SU(3) electrons at fillings 1/2, 9/10 and 4/3 of the lowest Landau level, with Yukawa repulsion

Electrons with three degenerate flavours on the infinite plane are confined to the lowest Landau level, with ν particles per flux quantum. Lengths are in magnetic lengths ℓ, and energies in e²/ℓ. The pair potential is v(r) = exp(−1.5r)/r, with transform v̂(k) = 2π/√(k² + 2.25). We bound ε, the least interaction energy per particle less the uniform mean field, over all flavour states, in this projected model.

Bounds are rounded outwards: lower ones and their terms down, and upper ones (the trial states' energies) up. Gaps and percentages come from the printed numbers.

The guiding centres Rⱼ have a structure factor s = ⟨|Σⱼ exp(ik·Rⱼ)|²⟩/N ≥ 0, averaged over angles and without the mean density's peak. Write x = k² and [f] = ∫s f exp(−x/2) dx. A particle has on average aₘ = 2ν − 2(−1)ᵐ + [Lₘ] ≥ 0 partners of relative angular momentum m, with Laguerre's Lₘ(x). Swapping a pair's flavours gives −(−1)ᵐ, so the SU(3) generators' structure factor, also nonnegative, has moments [Lₘ]′ = 16/3 − (4/3)aₘ for even m and −16/3 + (2/3)aₘ for odd m. With U = v̂/(4π), ε = ε₀ + [U]/2, where ε₀ = −½∫U exp(−x/2) dx = −0.25791, rounded down. Since s ≥ 0, any W ≤ U has [W] ≤ [U], and any Y ≥ 0 has [Y] ≥ 0. A certificate is a W whose moment the constraints bound from below. Interval arithmetic proves each inequality for all x > 0.

ν = 1/2.
W = (743/3000)L₀ + 0.016L₁ = 791/3000 − 0.016x ≤ U
Y = 0.001L₀ ≥ 0

x | 0.5 | 1 | 2 | 4 | 7 | 10 | 15
U | 0.3015 | 0.2774 | 0.2425 | 0.2000 | 0.1644 | 0.1429 | 0.1204
W | 0.2557 | 0.2477 | 0.2317 | 0.1997 | 0.1517 | 0.1037 | 0.0237
Y | 0.0010 | 0.0010 | 0.0010 | 0.0010 | 0.0010 | 0.0010 | 0.0010

So [W] − [Y]′ = 0.458 − (791/1500)ν + 0.249a₀ + 0.016a₁, and ε ≥ −0.25791 + 0.09716 = −0.16075.

ν = 9/10.
W = (61/375)L₀ − (1/15000)L₁ − (1/7500)L₂ + 0.0005L₃ = 4889/30000 − (7/6000)x + (41/30000)x²/2 − 0.0005x³/6 ≤ U
Y = 0.0001L₀ − 0.0001L₁ + 0.0001L₂ = 0.0001 − 0.0001x + 0.0001x²/2 ≥ 0

x | 0.5 | 1 | 2 | 2.9 | 4 | 8.5 | 15
U | 0.3015 | 0.2774 | 0.2425 | 0.2203 | 0.2000 | 0.1525 | 0.1204
W | 0.1625 | 0.1624 | 0.1627 | 0.1633 | 0.1639 | 0.1512 | 0.0180
Y | 0.0001 | 0.0001 | 0.0001 | 0.0002 | 0.0005 | 0.0029 | 0.0099

So [W] − [Y]′ = 0.3226 − (4889/15000)ν + 0.1628a₀ + 0.0005a₃, and ε ≥ −0.25791 + 0.01463 = −0.24328.

ν = 4/3. No short certificate was found that gains much.

Upper bounds come from Hartree–Fock states with full flavours and one partly filled. Uniform occupation f of a flavour gives its particles fε₀. Two crystals that converged poorly are left out.

State | ν = 1/2 | ν = 9/10 | ν = 4/3
uniform occupation | −0.1289 | −0.2321 | −0.2149
stripes | −0.1405 (period 3.7) | −0.2328 (period 4.8) | −0.2183 (period 3.8)
triangular Wigner crystal | −0.1420 | −0.2329 (of holes) | −0.2192
triangular crystal of 2-particle bubbles | −0.1386 | – | –

Optimized lower bounds follow, first from the pair constraints up to a given m, and last with one group of them left out.

Constraints | ν = 1/2 | ν = 9/10 | ν = 4/3 | Time
s ≥ 0 alone | −0.2580 | −0.2580 | −0.2580 | –
m ≤ 1 | −0.1580 | −0.2474 | −0.2580 | 0.03 s
m ≤ 3 | −0.1580 | −0.2427 | −0.2580 | 0.04 s
m ≤ 5 | −0.1580 | −0.2426 | −0.2580 | 0.04 s
m ≤ 7 | −0.1579 | −0.2426 | −0.2580 | 0.05 s
m ≤ 11 | −0.1577 | −0.2426 | −0.2580 | 0.07 s
m ≤ 15 | −0.1577 | −0.2426 | −0.2580 | 0.1 s
m ≤ 19 | −0.1577 | −0.2425 | −0.2580 | 0.1 s
m ≤ 18 without aₘ ≥ 0 | −0.2580 | −0.2580 | −0.2580 | –
m ≤ 19 without the flavour channel | −0.1577 | −0.2426 | −0.2580 | –

With gaps relative to the best trial energy:
At ν = 1/2, −0.1577 ≤ ε ≤ −0.1420 (11%); at maximal polarization, the pair constraints of the one partly filled flavour give ε ≥ −0.1561.
At ν = 9/10, −0.2425 ≤ ε ≤ −0.2329 (4.1%); at maximal polarization, the pair constraints of the one partly filled flavour give ε ≥ −0.2330.
At ν = 4/3, −0.2580 ≤ ε ≤ −0.2192 (18%); at maximal polarization, the pair constraints of the one partly filled flavour give ε ≥ −0.2207.

The first amplitudes at the relaxations' optima are uncertified, and 0 means under 0.0005. They're left out for ν = 4/3.

m | 0 | 1 | 2 | 3 | 4 | 5 | 6 | 7
pseudopotential Vₘ | 0.285 | 0.0337 | 0.00889 | 0.00313 | 0.00130 | 0.000598 | 0.000298 | 0.000157
ν = 1/2: aₘ with pair constraints | 0 | 0 | 0.19 | 4.72 | 1.02 | 0 | 0 | 0
in the best trial state | 0 | 1.17 | 0 | 2.58 | 0 | 1.99 | 0 | 1.50
ν = 9/10: aₘ with pair constraints | 0 | 2.34 | 3.65 | 0 | 0 | 2.90 | 5.18 | 1.21
in the best trial state | 0 | 3.56 | 0 | 3.56 | 0 | 3.56 | 0 | 3.56